A two-dimensional donor in a disc with a magnetic field: Temple and Lehmann bounds

In effective atomic units, H = ½(−i∇ + A)² − 1/r acts in the 2D continuum region r < 5, with ψ = 0 at r = 5. The vector potential A_φ = 0.125r describes a uniform field B = 0.25. States go as e^(imφ). Enclose E, the lowest level with m = −2. Levels are counted within that sector.

Bounds, including intermediate ones, are rounded outwards (lower ones down, upper ones up). Gaps and percentages come from the printed numbers.

If E < ρ ≤ E₂, the second level, then (H − E)(H − ρ) ≥ 0. That gives Temple's E ≥ ⟨H⟩ − variance/(ρ − ⟨H⟩) whenever ⟨H⟩ < ρ. Here ½(m/r + A_φ)² = 2/r² − 0.25 + 0.0078125r². The terms −0.25 + 0.0078125r² are at least −0.25. Removing the wall at r = 5 lowers every level, to the Coulomb level n = 2 + 3/2 = 7/2, so E₂ ≥ −1²/(2·3.5²) − 0.25 ≥ −0.2909. A share 0.24 of the kinetic energy holds −1/r above its level n = 5/2, −0.08/0.24. The other 0.76 sees the empty cavity, whose second level exceeds 1.416, so E₂ ≥ 0.76·1.416 − 0.08/0.24 − 0.25 ≥ 0.4928. The tangent 1/r ≤ (7/8)/r² + 2/7 turns the empty cavity's Bessel order 2 into 3/2. That function's second positive zero exceeds 7.725, so E₂ ≥ 7.725²/50 − 2/7 − 0.25 ≥ 0.6577. Rounding down, take ρ = 0.65.

Put r = 5x and write the radial function as r² f(x). On 0 < x < 1,
  Hf = [−64x f″ − 320f′ − (640 + 800x − 625x³)f]/(3200x).
The measure is x⁵ dx, and f needs f(1) = 0. The first three basis functions are
  f₁ = 1 − x,  Hf₁ = −(1/10)/x − 1/20 + (1/4)x + (25/128)x² − (25/128)x³
  f₂ = x − x²,  Hf₂ = −(1/10)/x + 1/25 − (1/20)x + (1/4)x² + (25/128)x³ − (25/128)x⁴
  f₃ = x² − x³,  Hf₃ = −6/25 + (11/50)x − (1/20)x² + (1/4)x³ + (25/128)x⁴ − (25/128)x⁵
i, j | ⟨fᵢ, fⱼ⟩ | ⟨fᵢ, Hfⱼ⟩ | ⟨Hfᵢ, Hfⱼ⟩
1, 1 | 1/168 | 779/1612800 | 629813/630784000
1, 2 | 1/252 | 263/443520 | ≈0.00127076130
2, 2 | 1/360 | 301/422400 | 3441359/2108620800
1, 3 | 1/360 | 117/197120 | ≈0.00144605551
2, 3 | 1/495 | 2747/3843840 | ≈0.00188065039
3, 3 | 1/660 | 420533/576576000 | ≈0.00220496195

Alone, f₁ has ⟨H⟩ = 779/9600 ≈ 0.0811 and variance 0.1612. Subtracting 0.1612/0.5689 ≈ 0.2834 gives E ≥ −0.203.
The 2×2 secular equation ε² − 1.114006ε − 0.009447241 ≈ 0 has roots −0.0084168 and 1.1225 (rounded up), so E ≤ −0.0084168. Lehmann's vector, which maximizes the Temple bound, is near
  f = 4f₁ − 3f₂ = 4 − 7x + 3x²,
  Hf = −(1/10)/x − 8/25 + (23/20)x + (1/32)x² − (175/128)x³ + (75/128)x⁴,
with ⟨H⟩ = −799/221760 ≈ −0.00360 and variance 0.006606. Subtracting 0.006606/0.6536 ≈ 0.01011 gives E ≥ −0.0138.
The 3×3 secular equation ε³ − 3.703262ε² + 2.284679ε + 0.02629110 ≈ 0 has roots −0.011299, 0.79764 and 2.9170 (rounded up), so E ≤ −0.011299. Lehmann's vector is near
  f = 13f₁ − 17f₂ + 6f₃ = 13 − 30x + 23x² − 6x³,
  Hf = (2/5)/x − 277/100 + (271/50)x − (1287/640)x² − (279/64)x³ + (575/128)x⁴ − (75/64)x⁵,
with ⟨H⟩ ≈ −0.0112484 and variance 1.361e-4. Subtracting 1.361e-4/0.6612 ≈ 0.0002058 gives E ≥ −0.011455.

More polynomials close the gap, which is given relative to Δ = E₂ − E ≈ 0.804:
functions | Ritz upper | Temple with Ritz's vector | Lehmann lower | gap/Δ | seconds
1 | 0.09 | −0.21 | −0.21 | 0.37 | 0.001
2 | −0.0084 | −0.0304 | −0.0137 | 0.0066 | 0.002
3 | −0.01129 | −0.01149 | −0.01146 | 2.1e-4 | 0.004
4 | −0.011323 | −0.011469 | −0.011384 | 7.6e-5 | 0.004
6 | −0.01133062 | −0.01133093 | −0.01133077 | 1.9e-7 | 0.008
8 | −0.011330634988 | −0.011330635165 | −0.011330635068 | 1.0e-10 | 0.01

The lower bound that each floor gives, with three functions (the last is min Hψ/ψ for a polynomial with one node):
floor | ρ | Lehmann
free atom | −0.2909 | no bound
shared kinetic energy | 0.4928 | −0.011504
inverse-square tangent | 0.6577 | −0.011450
local energy | 0.793 | −0.011409
At ρ = 0.65, raising the lower bound from −0.01146 to −0.011330635068 closes 76% of the 3-function gap.

The sector's lowest level of H + g/r is concave in g, with slope ⟨1/r⟩. Local-energy bounds put it above 0.02699 at g = 0.1, above −0.05008 at g = −0.1 and below −0.01133 at g = 0. The two chords give 0.3832 ≤ ⟨1/r⟩ ≤ 0.3875.